A vacancy with 9 nuclei, in a field

An electron spin 1/2 has H = 500 Sᶻ + Σ A S·I (model values, MHz) with 6 × ¹⁴N (I = 1, A = 60) and 3 × ¹⁴N (I = 1, A = 40). Bound the lowest energy E at M = Sᶻ + Σ Iᶻ = −7/2, 1/2 and 5/2.

Bounds are rounded outwards (lower ones down, upper ones up), and the pieces' minima and the coefficients in Hψ/ψ are rounded down. Gains and percentages come from the printed bounds.

A star of bonds has no sign problem, so by Perron–Frobenius each group's total spin K is maximal in the lowest state, K = (6, 3). Give each a piece A S·K + βSᶻ − μm, with m = Sᶻ + Kᶻ. These sum to H − μM if Σβ = 500 + μ, and then E ≥ μM + the sum of their minima. Their lower Breit–Rabi levels are −A/4 − μm − ½√(A²(K+½)² + 2Aβm + β²), or AK/2 ± β/2 − μm in the stretched states m = ±(K+½). With μ = 0, β = (301, 199) gives E ≥ −347.176 − 167.323 = −514.499 at every M.

Barta's bound is E ≥ min Hψ/ψ for any ψ > 0, with the off-diagonal elements made negative. View a group as 2K qubits with n up, and take ψ = Π zⁿ. To the diagonal energy, flip-flops add −Σ|A|z(2K − n)/2 with the electron up, and −Σ|A|n/(2z) with it down.

M = −7/2. The basis state Sᶻ = −1/2, Kᶻ = (0, −3) gives E ≤ −(500 − 40×3)/2 = −190. With μ = −23 the minima are:
  A = 60, β = 324, at m = −5/2: −15 − 57.5 − ½√(390² − 97200 + 324²) ≥ −272.423
  A = 40, β = 153, at m = −5/2: −10 − 57.5 − ½√(140² − 30600 + 153²) ≥ −123.198
So E ≥ −272.423 − 123.198 + 80.5 = −315.121. With z = (1.2, 0.58), Hψ/ψ is at least:
  electron up, Σn = 5: −491.6 + 66n₁ + 31.6n₂, least at (0, 5): −333.6
  electron down, Σn = 6: −10 − 55n₁ − 54.483n₂, least at (6, 0): −340
So E ≥ −340 by Barta. Diagonalizing 13 states certifies [−300.589, −300.588], with ⟨Kᶻ⟩ ≈ (−1.35, −1.86).

M = 1/2. The basis state Sᶻ = −1/2, Kᶻ = (4, −3) gives E ≤ −(500 + 60×4 − 40×3)/2 = −310. With μ = −18 the minima are:
  A = 60, β = 319, at m = 1/2: −15 + 9 − ½√(390² + 19140 + 319²) ≥ −267.248
  A = 40, β = 163, at m = −3/2: −10 − 27 − ½√(140² − 19560 + 163²) ≥ −118.562
So E ≥ −267.248 − 118.562 − 9 = −394.81. With z = (2.4, 1), Hψ/ψ is at least:
  electron up, Σn = 9: −974 + 102n₁ + 40n₂, least at (3, 6): −428
  electron down, Σn = 10: −10 − 42.5n₁ − 40n₂, least at (10, 0): −435
So E ≥ −435 by Barta. Diagonalizing 14 states certifies [−382.581, −382.580], with ⟨Kᶻ⟩ ≈ (1.60, −0.73).

M = 5/2. The basis state Sᶻ = −1/2, Kᶻ = (6, −3) gives E ≤ −(500 + 60×6 − 40×3)/2 = −370. With μ = −16 the minima are:
  A = 60, β = 299, at m = 5/2: −15 + 40 − ½√(390² + 89700 + 299²) ≥ −262.751
  A = 40, β = 185, at m = −1/2: −10 − 8 − ½√(140² − 7400 + 185²) ≥ −125.733
So E ≥ −262.751 − 125.733 − 40 = −428.484. With z = (3.57, 1.09), Hψ/ψ is at least:
  electron up, Σn = 11: −1406 + 137.1n₁ + 41.8n₂, least at (5, 6): −469.7
  electron down, Σn = 12: −10 − 38.404n₁ − 38.349n₂, least at (12, 0): −470.848
So E ≥ −470.848 by Barta. Diagonalizing 14 states certifies [−416.878, −416.877], with ⟨Kᶻ⟩ ≈ (2.91, −0.002).

Each bound's distance from the upper end of E's enclosure, relative to that end's gain below the basis state. The last two bounds optimize a log ψ that is quadratic in the n's:
M | gain | pieces | Barta | quadratic, lower | quadratic, upper
−7/2 | 110.588 | 13% | 36% | −300.76 (0.16%) | −300.587 (<0.01%)
1/2 | 72.58 | 17% | 72% | −383.29 (0.98%) | −382.576 (<0.01%)
5/2 | 46.877 | 25% | 115% | −418.43 (3.3%) | −416.868 (0.019%)